Bound states of a network with one attractive vertex and three leads

The wires are BE, DG, EF, FH, GH of length 1; AB, CD of length 2; AF, BC, BD, EG of length 3. Half-infinite leads start at C (two of them) and H. A continuous ψ has the energy ∫ψ′² + Σαψ(vertex)², with α = −1 at D; α = 0 at E and G; α = 1 at A, C, F and H; α = 2 at B. Count the levels λ = −κ² below the continuum, and bound them.

Bounds on λ and κ are rounded outwards (lower ones down, upper ones up).

For given vertex values, named after the vertices, the least energy is approached with ψ linear on the wires and nearly constant on the leads:

11A²/6 + 25B²/6 + 11C²/6 + 5D²/6 + 7E²/3 + 10F²/3 + 7G²/3 + 3H² − AB − 2AF/3 − 2BC/3 − 2BD/3 − 2BE − CD − 2DG − 2EF − 2EG/3 − 2FH − 2GH
= (11/6)(A − 3B/11 − 2F/11)² + (11/6)(C − 2B/11 − 3D/11)² + (23/33)(D − 14B/23 − 33G/23)² + 3(H − F/3 − G/3)² + (939/253)(B − 253E/939 − 23F/939 − 154G/939)² + (646/313)(E − 481F/969 − 467G/1938)² + (7060/2907)(F − 173G/706)² + (141/706)G².

No square is negative, so nothing lies below zero.

Cutting every wire at its midpoint lowers all levels, and forcing ψ = 0 at a vertex's neighbours raises the lowest. Either way, each attractive vertex is left at the centre of a star, whose κ solves one equation.

vertex | cut star | pinned star
D | κ[tanh(κ/2) + tanh(κ) + tanh(3κ/2)] = 1, κ ≤ 0.627 | unbound: Σ1/ℓ = 11/6 ≥ 1

So the stars only exclude levels below −0.394.

With R the inverse of the zero-energy form's matrix, changing one α by −1/Rᵥᵥ makes that form singular, and a level passes through zero.

vertex | α | Rᵥᵥ | the count becomes
A | 1 | 464/705 | 1 for α < −241/464 ≈ −0.519
B | 2 | 95/141 | 1 for α < 49/95 ≈ 0.516
C | 1 | 263/141 | 1 for α < 122/263 ≈ 0.464
D | −1 | 43/3 | 1 for α < −46/43 ≈ −1.07
E | 0 | 1.244 | 1 for α < about −0.804
F | 1 | 0.7124 | 1 for α < about −0.404
G | 0 | 706/141 | 1 for α < −141/706 ≈ −0.200
H | 1 | 1.2415 | 1 for α < about 0.195